The transverse-field Ising model on a polyhedron of 12 triangles and 2 quadrilaterals, at Γ = 4

With Pauli matrices on 10 sites, H = C − Γ Σ Xᵢ and C = Σ J ZᵢZⱼ over 22 bonds:
J = 1 on the path 1–2–…–10, 1–5, 1–10, 2–9, 3–5, 3–7, 3–9, 4–6, 4–7, 5–10, 6–8, 6–10, 7–9, 8–10
Bound the lowest energy E₀.

Bounds are rounded outwards (lower ones down, upper ones up), and the values g(b) are rounded down before they are summed. Errors come from the printed bounds.

C is least, −10, in 8 configurations, such as {1,3,6,9} down, which frustrates 3–9, 4–5, 4–7, 5–10, 7–8, 8–10. So −10 − 10×4 = −50 ≤ E₀ ≤ −40, the energy with every X = 1. Give each site half of its bonds' energy, of size at most ½Σ|J|. Xᵢ anticommutes with that, so E₀ ≥ −2×√(4² + 1.5²) − 2×√(4² + 2²) − 6×√(4² + 2.5²) ≥ −45.791. That ignores frustration. Sharing out only 0.9C, and bounding the rest by C's minimum, E₀ ≥ −0.1×10 − 2×√(4² + 1.35²) − 2×√(4² + 1.8²) − 6×√(4² + 2.25²) ≥ −45.753.

No off-diagonal element is positive, so E₀ ≥ min Hψ/ψ over configurations, for any ψ > 0 (Barta). Take ψ = r^(C/2) with r = 0.8974. If flipping site i raises C by 2bᵢ, then Hψ/ψ = Σ g(bᵢ) with g(b) = −b/2 − 4×0.8974ᵇ, which is at least −4.829 at b = 5, −4.595 at 4, −4.391 at 3, −4.222 at 2, −4.09 at 1, −4 at 0, −3.958 at −1, −3.967 at −2, −4.035 at −3, −4.168 at −4, −4.373 at −5. The worst configuration at each value of C:
C | configurations | down spins of the worst | Hψ/ψ
−10 | 8 | {1,3,6,9} | g(5) + 4g(3) + 3g(1) + 2g(0) ≥ −42.663
−8 | 28 | {1,3,6,8} | g(5) + 2g(3) + g(2) + 4g(1) + g(0) + g(−1) ≥ −42.151
−6 | 88 | {1,5,6,9} | g(5) + 2g(3) + 3g(1) + 2g(0) + 2g(−1) ≥ −41.797
−4 | 172 | {1,3,6} | 2g(5) + g(3) + 2g(1) + g(0) + 2g(−1) + g(−2) + g(−3) ≥ −42.147
−2 | 186 | {1,3,8} | g(5) + g(4) + g(3) + g(1) + 4g(−1) + g(−2) + g(−3) ≥ −41.739
0 | 156 | {1,3,9} | 4g(3) + 3g(−1) + 2g(−2) + g(−5) ≥ −41.745
2 | 128 | {3,6} | 2g(5) + g(0) + 3g(−1) + g(−2) + 3g(−3) ≥ −41.604
4 | 104 | {3,8} | g(5) + g(4) + 3g(−1) + g(−2) + 4g(−3) ≥ −41.405
6 | 86 | {1,3} | g(5) + g(3) + g(1) + g(−1) + g(−2) + 3g(−3) + g(−4) + g(−5) ≥ −41.881
8 | 36 | {1,4} | g(4) + g(3) + 2g(−1) + 4g(−3) + g(−4) + g(−5) ≥ −41.583
10 | 8 | {2,3} | g(3) + g(1) + 2g(−1) + g(−2) + 2g(−3) + g(−4) + 2g(−5) ≥ −41.348
12 | 12 | {3} | g(5) + g(−1) + g(−2) + 4g(−3) + g(−4) + 2g(−5) ≥ −41.808
14 | 6 | {4} | g(4) + 6g(−3) + g(−4) + 2g(−5) ≥ −41.719
16 | 4 | {1} | g(3) + g(−1) + 2g(−3) + 2g(−4) + 4g(−5) ≥ −42.247
22 | 2 | {} | 2g(−3) + 2g(−4) + 6g(−5) ≥ −42.644
So Barta's bound is E₀ ≥ −42.663.

The eigenvector certifies −41.17851 ≤ E₀ ≤ −41.17850. It has mean X ≈ 0.97, and weight ≈ 0.026 on the 8 minima of C. Optimized Barta and Rayleigh bounds, with sizes counted after symmetry, and errors from that upper end relative to the 1.1785 that it gains below −40:
  log ψ ∝ C (1 parameter): −42.657 (125%) and −41.166 (1.1%)
  a weight per bond (8 parameters): −42.042 (73%) and −41.168 (0.89%)
  + ZᵢZⱼ at distance 2 (15 parameters): −41.318 (12%) and −41.17821 (0.025%)
  + all ZᵢZⱼ (16 parameters): −41.255 (6.5%) and −41.17843 (<0.01%)
  + any function of each bᵢ (25 parameters, 0.1 s): −41.198 (1.7%) and −41.17849 (<0.01%)
Minimizing ⟨H⟩ subject only to ⟨O†O⟩ ≥ 0 needs no enumeration. It gives −41.203 (2.1%; 52 moments) with O spanned by 1 and single Paulis, −41.203 (2.1%; 141 moments) with bond ZZ too and −41.17891 (0.035%; 1027 moments, 2 s) with all bond strings.

The two simple lower bounds at other fields, each retuned, with wC shared out among the sites and the rest bounded by C's minimum:
Γ | w | anticommutation ≥ | r | Barta ≥ | E₀ ≤
0.25 | 0.05 | −12.24 | 0.57 | −11.13 | −10.62
1 | 0.25 | −18.95 | 0.743 | −16.10 | −14.05
3 | 0.7 | −36.82 | 0.8715 | −33.30 | −31.51
10 | 1 | −102.47 | 0.9538 | −101.23 | −100.51